Ground state of 23 particles with the inverse-cube repulsion 1/r³ on a sphere under gravity

23 identical classical particles lie on the sphere ρ² + z² = 1, each with the energy U = 5(1 + z) (ρ is the distance from the z axis). Each of the 253 pairs adds v = 1/r³, with r the straight-line distance. Enclose the lowest energy E₀ over all configurations.

Bounds are rounded outwards (lower ones down, upper ones up). Gaps come from the printed bounds, and shares of the gap are rounded so that they add up.

The tangent in r² at r = 1.45 gives v ≥ 0.82004 − 0.23402r² (rounded outwards). All points lie in a ball of squared radius 1, so Σ_pairs r² ≤ 529, while U ≥ 0, and E₀ ≥ 83.

The best of 600 numerical descents (point group C3), with its particles grouped by place on the meridian, and with distances and energies from the unrounded positions:
particles | ρ | z | azimuths φ (°) | nearest r | ΣU | Σv within
1 | 0 | 1 | – | 0.814 | 10.00 | 0
6 | 0.74 to 0.84 | 0.54 to 0.67 | 23 80 143 200 263 320 | 0.75 to 0.77 | 48.19 | 14.80
9 | 0.98 to 1 | −0.22 to 0.05 | 0 40 82 120 160 202 240 280 322 | 0.701 | 40.70 | 33.11
6 | 0.65 to 0.74 | −0.76 to −0.67 | 1 59 121 179 241 299 | 0.685 | 8.53 | 21.76
1 | 0 | −1 | – | 0.688 | 0 | 0
Pairs between rows add 9.00 (1 with 2), 2.83 (1 with 3), 0.95 (1 with 4), 0.13 (1 with 5), 38.33 (2 with 3), 8.67 (2 with 4), 1.04 (2 with 5), 46.47 (3 with 4), 3.80 (3 with 5), 14.75 (4 with 5). The total, verified and rounded up, gives E₀ ≤ 303.1.

Let K(x, x′) = Σ_m K_m(s, s′) cos m(φ − φ′), s being the place on the meridian. If each K_m is a positive semidefinite form in a few functions of s, then Σ_ij K, with i = j included, is a sum of squares. Subtracting it and sharing the one-body terms among the pairs gives E₀ ≥ 253 min [v − 2K(x, x′) + W(x) + W(x′)] with W = [U − K(x, x)]/22. With functions adapted to the trial configuration above, a semidefinite program picks K at sampled positions, and the minimum is then bounded rigorously on small cells that cover all positions. Its dual, the relaxed optimum, is a pair distribution that no configuration need have. The table gives its (uncertified) particle count and mean z in zones cut midway between the rows above. Gaps are relative to 23a|v′(a)| = 200, with a = 0.701 the median nearest distance.
functions for m = 0, 1, … | relaxed optimum | lower bound | gap | seconds
5 3 1 | 0.03 at 0.99, 7.61 at 0.54, 0.26 at −0.25, 15.07 at −0.61, 0.03 at −0.99 | 216.6 | 43% | 5.6
6 4 3 2 1 | 0.51 at 0.99, 5.28 at 0.58, 9.71 at −0.09, 6.77 at −0.73, 0.73 at −0.98 | 272.8 | 15% | 4.8
9 6 5 4 3 3 1 | 0.56 at 0.95, 5.81 at 0.62, 9.6 at −0.09, 6.25 at −0.71, 0.78 at −0.97 | 296.9 | 3.1% | 5.4
12 9 8 7 6 5 4 4 2 1 1 | 0.87 at 0.95, 5.94 at 0.61, 9.13 at −0.08, 6.25 at −0.7, 0.81 at −0.98 | 300.2 | 1.5% | 8.2
13 12 11 10 9 8 7 6 5 4 3 1 1 | 0.76 at 0.96, 6.27 at 0.6, 8.73 at −0.08, 6.32 at −0.69, 0.92 at −0.97 | 300.5 | 1.3% | 12

Of the best kernel's gap of 2.6 (with shares from unrounded values), 32% is the trial's Σ_ij K, led by m = 3 (23%), m = 0 (4%) and m = 6 (4%). Passing from sampled positions to whole cells loses 16%, and the rest is pairs above the minimum.

The number n of particles with z > cos(π/8) ≈ 0.924 is 1 in the trial and 0.71 in the best kernel's relaxed optimum. Adding up the table's zones by their means would give 0.76, but the cut runs through a zone. Once n is fixed, pairs with two, one or no particles there can have separate minima. For n = 1 a new kernel gives 22 × 1.189 + 231 × 1.1879 ≥ 300.5. One more kernel is made for n = 0 and one for n = 2 to 23 together (41 s in all), and each n takes the best bound from any kernel, the earlier ones included:
n | E, at least
0 to 1 | 300.5
2 | 300.6
3 | 301.5
4 | 302.4
5 to 23 | 303.3
Bounds above 303.1 rule out all but n = 0 to 4 for a ground state. In all, 300.5 ≤ E₀ ≤ 303.1, a gap of 1.3% against the tangent's 110%.